Laser alignment of SI₂ at 5 GW/cm²

Treat SI₂ as a rigid rotor with polarizabilities 21.2, 12.32 and 10.55 Å³ along its principal axes of inertia a, b and c (B3LYP/def2-TZVPPD), in a linearly polarized, nonresonant laser. With no angular momentum about the polarization, a state is a function of the polarization's direction n = (x, y, z) in that frame. In GHz, with L = −i n×∇ on the unit sphere, rounded rotational constants, a coupling of 0.3163 per Å³·GW/cm² and an isotropic shift dropped,

H = 8.68 L_x² + 0.53 L_y² + 0.5 L_z² − 16.8x² − 2.8y².

Ignoring nuclear spin, bound the ground level E, the distance δ to the lowest level that is odd under n → −n, and the alignment ⟨x²⟩. All claims are about this model, not about experiment.

Bounds, including derived ones, are rounded outwards (lower ones down, upper ones up). Percentages come from the printed numbers.

Write X = x², Y = y² and Z = z², so that X + Y + Z = 1. Since ‖(iL_x − w·yz)ψ‖² ≥ 0, L_x² ≥ w(Z − Y) − w²YZ for any real w, and cyclically for the other axes. The choices w = (−0.094, 4.935, −4.84) give

8.68 L_x² ≥ −0.81592(Z − Y) − 0.07669648YZ,
0.53 L_y² ≥ 2.61555(X − Z) − 12.90773925ZX,
0.5 L_z² ≥ −2.42(Y − X) − 11.7128XY,

so H ≥ U ≈ −11.7645X − 4.4041Y − 3.4315Z − 0.0767YZ − 12.9077ZX − 11.7128XY. A quadratic on a triangle is lowest at a corner, or at a stationary point of an edge or of the inside. The corners give −11.7645, −4.4041 and −3.4315, and the stationary points −12.1698 at (0.823, 0, 0.177), −12.1688 at (0.814, 0.186, 0) and −12.1698 at (0.821, 0.033, 0.146). Hence E ≥ −12.170, where the potential alone gives −16.8.

The table shows what each square is worth, with the other w's optimized again. If the w's add to zero, U is the local energy of the exponential of a quadratic form, as in Barta's method. Slack is the distance to the best upper bound below, −11.716537511, relative to the zero-point energy 5.08.

choice | bound | slack
all three free | −12.170 | 8.9%
sum zero: (−0.094, 4.9, −4.806) | −12.171 | 8.9%
without 8.68 L_x² | −12.176 | 9.0%
without 0.53 L_y² | −13.47 | 35%
without 0.5 L_z² | −13.39 | 33%

Here the third free parameter gains almost nothing over Barta's form.

From above, |x|⁴ has ⟨x²⟩ = 9/11 and energy 1.03·16/7 − 16.8·9/11 − 2.8/11, so E ≤ −11.645, too high by 1.4% of the zero-point energy. To converge, keep the spherical harmonics of one parity up to degree J (Ritz's upper bound), and among the rest replace the potential by −16.8. That lowers H and leaves only degree J + 2 coupled, while higher degrees lie above 0.5(J + 4)(J + 5) − 16.8.

J (even, odd) | E | odd level | δ | time
0, 1 | [−16.0, −6.5] | [−14.2, −9.6] | [−8, 7] | 9 ms
2, 3 | [−12.5, −11.0] | [−11.84, −11.53] | [−0.9, 1.0] | 10 ms
4, 5 | [−11.733, −11.683] | [−11.7111, −11.7045] | [−0.029, 0.029] | 10 ms
6, 7 | [−11.71667, −11.71598] | [−11.709431, −11.709371] | [0.00654, 0.00730] | 20 ms
8, 9 | [−11.7165381, −11.7165339] | [−11.70942139, −11.70942113] | [0.0071125, 0.0071170] | 30 ms
10, 11 | [−11.716537525, −11.716537511] | [−11.709421357, −11.709421354] | [0.00711615, 0.00711618] | 40 ms

This passes the three squares at J = 4. Without the laser δ would be 1.03, so it is now 0.0069 of that. E is concave in the coefficient 16.8 of −x², with slope −⟨x²⟩. It is at least −11.55372 at 16.6 and −11.87963 at 17, and at most −11.71653 midway. So (−11.55372 + 11.71653)/0.2 ≤ ⟨x²⟩ ≤ (−11.71653 + 11.87963)/0.2, and the a axis of SI₂ has 0.8140 ≤ ⟨x²⟩ ≤ 0.8155. The last Ritz state has means (0.815, 0.093, 0.092) for (X, Y, Z), uncertified.

Gaps and ratios use the printed bounds unless stated. Intermediate decimals and uncertified values are each rounded from full precision.